Twelve spin-½ electrons on Haldane's sphere at 2l = 8 with Coulomb repulsion, total spin 2

N = 12 spin-½ electrons share the 9 orbitals of one Landau level on a sphere, a finite shell with l = 4. That is the value 2l = (3/4) N − 1 of the singlet ν = 4/3 state. With n_m the number of pairs of angular momentum 2l − m (spin triplets for odd m, singlets otherwise), and Haldane's pseudopotentials V_m as coefficients,
H = 0.9872 n₀ + 0.5085 n₁ + 0.3937 n₂ + 0.3394 n₃ + 0.308 n₄ + 0.2883 n₅ + 0.2757 n₆ + 0.2682 n₇ + 0.2647 n₈.
These are the rounded values for 1/r (in units of e²/εℓ) in the n = 0 Landau level, with r the chord in magnetic lengths ℓ and radius √4. There is no neutralizing background. Bound the lowest energy E with total spin S = 2.

Bounds are rounded outwards (lower ones down, upper ones up), and the certificate's constant down. Gaps come from the printed numbers.

The 9 numbers n_m ≥ 0 sum to 66, of which S(S + 1)/2 + 3N(N − 2)/8 = 48 are triplets. Spread evenly over the pair states they give 29.438, the mean energy of all 1,050 states with S = S_z = 2. The best S = 2 vector in 90 occupation states (30 ms) gives E ≤ 28.595. Gaps to the upper bound are given as shares of the 0.843 gained below that mean.

Minimizing ⟨H⟩ over mean n_m, under conditions that every state obeys, bounds E from below. The rank-k density multipole has the square G_k = 12 + 2 Σ R_k(m) n_m ≥ 0, where the 6j symbol in R_k(m) = 9(−1)^m{4 4 8−m; 4 4 k} makes it a polynomial in x = (8 − m)(9 − m)/40 − 1: R₁ = x, R₂ = (120 x² + 3 x − 40)/77. The spin density gives G′_k = 36 + 2 (Σ_triplet − 3 Σ_singlet) R_k n_m ≥ 0. The six holes form h_m = n_m − (1/3) w_m ≥ 0 pairs in a channel of w_m states, so n₀ ≥ 17/3, n₁ ≥ 15, n₂ ≥ 13/3 and so on.
With G₁ alone, the minimum 24.704 has n₁ = 102/13, n₂ = 18 and n₃ = 522/13, where R₁ ≈ 0.400, 0.050, −0.250 and G₁ = 0.
With G₁ and G₂ alone, the minimum 26.405 has n₁ = 950/39, n₂ = 18, n₃ = 108/13 and n₇ = 46/3, where R₂ ≈ −0.255, −0.514, −0.432, 0.850 and G₁ = G₂ = 0.
With G₁, …, G₃ alone, the minimum 27.087 has n₀ ≈ 0.734, n₁ = 33, n₄ ≈ 15.40, n₅ = 15 and n₆ = 144/77, where R₃ ≈ 0.255, −0.509, 0.474, 0.248, −0.217 and G₁ = G₂ = G₃ = 0.
With G₁, …, G₄ alone, the minimum 27.810 has n₀ ≈ 3.33, n₁ ≈ 25.59, n₃ ≈ 13.43, n₄ ≈ 14.67, n₅ ≈ 1.31 and n₇ = 284/37, where R₄ ≈ 0.098, −0.392, 0.290, −0.233, −0.474, 0.500 and G₁ = G₂ = G₃ = G₄ = 0.
Each row gives the bound, and the multipole that its minimum violates most (relative to its constant term), both from unrounded n_m.
conditions | E ≥ | gap | worst multipole | time
G_k, k ≤ 1 | 24.704 | 462% | G₂ = −45 | <1 ms
G_k, k ≤ 2 | 26.405 | 260% | G₃ = −35 | 1 ms
G_k, k ≤ 3 | 27.087 | 179% | G₄ = −36 | 1 ms
G_k, k ≤ 4 | 27.810 | 93% | G₅ = −17 | 1 ms
G_k, k ≤ 5 | 27.889 | 84% | G₆ = −17 | 2 ms
G_k, k ≤ 6 | 27.911 | 81% | G′₂ = −20 | 2 ms
G_k, k ≤ 8 | 27.911 | 81% | G′₂ = −17 | 2 ms
all G_k, G′_k | 27.912 | 81% | all ≥ 0 | 3 ms
+ holes | 28.453 | 17% | all ≥ 0 | 4 ms
Onsager's choice, subtracting the potential's own multipole expansion, gives 27.909 (gap 81%).

A rounded certificate for the full linear program subtracts
0.1198 G₁ + 0.0377 G₂ + 0.3368 h₀ + 0.0187 h₄ + 0.0079 h₅ + 0.0158 h₆ + 0.0086 h₈ + 0.0114 (triplets − 48)
from H, leaving the constant 0.70633 and pair energies ≥ 0.42030. So E ≥ 66·0.42030 + 0.70633 ≥ 28.446. The best trial state's excess of 0.149 over that sits, by unrounded values, in G₂ (54%), h₅ (18%), h₄ (12%) and G₁ (8%), with the other 8% in smaller terms. The unrounded certificate, which isn't printed, proves the stronger 28.453.

For cubic O, O†O + OO† has no three-body part, so it constrains the n_m too. Its positivity for O = a†a†a† (T1: 18 blocks up to 3×3, 30 ms) leaves the bound as it is. Adding O = a†a†a (T2: 24 blocks up to 9×9, 60 ms) gives 28.502 (gap 11%). In all, 28.502 ≤ E ≤ 28.595, with the lower bound from the run with T2, whose own certificate isn't printed.

The mean n_m at each optimum, and the structure factor from all the unrounded n_m (uncertified):
m | x | spread evenly | linear program | + T1, T2 | best trial
0 | 0.80 | 6.80 | 5.67 | 5.67 | 5.67
1 | 0.40 | 20.00 | 17.52 | 18.19 | 19.31
2 | 0.05 | 5.20 | 7.33 | 6.99 | 6.19
3 | −0.25 | 14.67 | 17.92 | 16.21 | 14.34
4 | −0.50 | 3.60 | 3.00 | 3.29 | 3.93
5 | −0.70 | 9.33 | 7.00 | 9.04 | 10.34
6 | −0.85 | 2.00 | 1.67 | 1.67 | 1.87
7 | −0.95 | 4.00 | 5.56 | 4.56 | 4.00
8 | −1.00 | 0.40 | 0.33 | 0.39 | 0.33
G_k/12 for k = 1, …, 8, linear program: 0, 0, 0.28, 1.06, 0.19, 0.08, 0.48, 0.13.
+ T1, T2: 0.00, 0.06, 0.35, 0.67, 0.35, 0.26, 0.30, 0.20.
Best trial: 0.01, 0.18, 0.35, 0.27, 0.44, 0.41, 0.26, 0.24.

The same conditions, spin by spin:
S | E ≥ | E ≤
0 | 28.483 | 28.510
1 | 28.488 | 28.554
2 | 28.502 | 28.595
3 | 28.546 | 28.623
The ground state must have S = 0, 1 or 2. A Zeeman term −B S_z forces S = 3 when B > 0.121, and can't when 0 ≤ B < 0.012.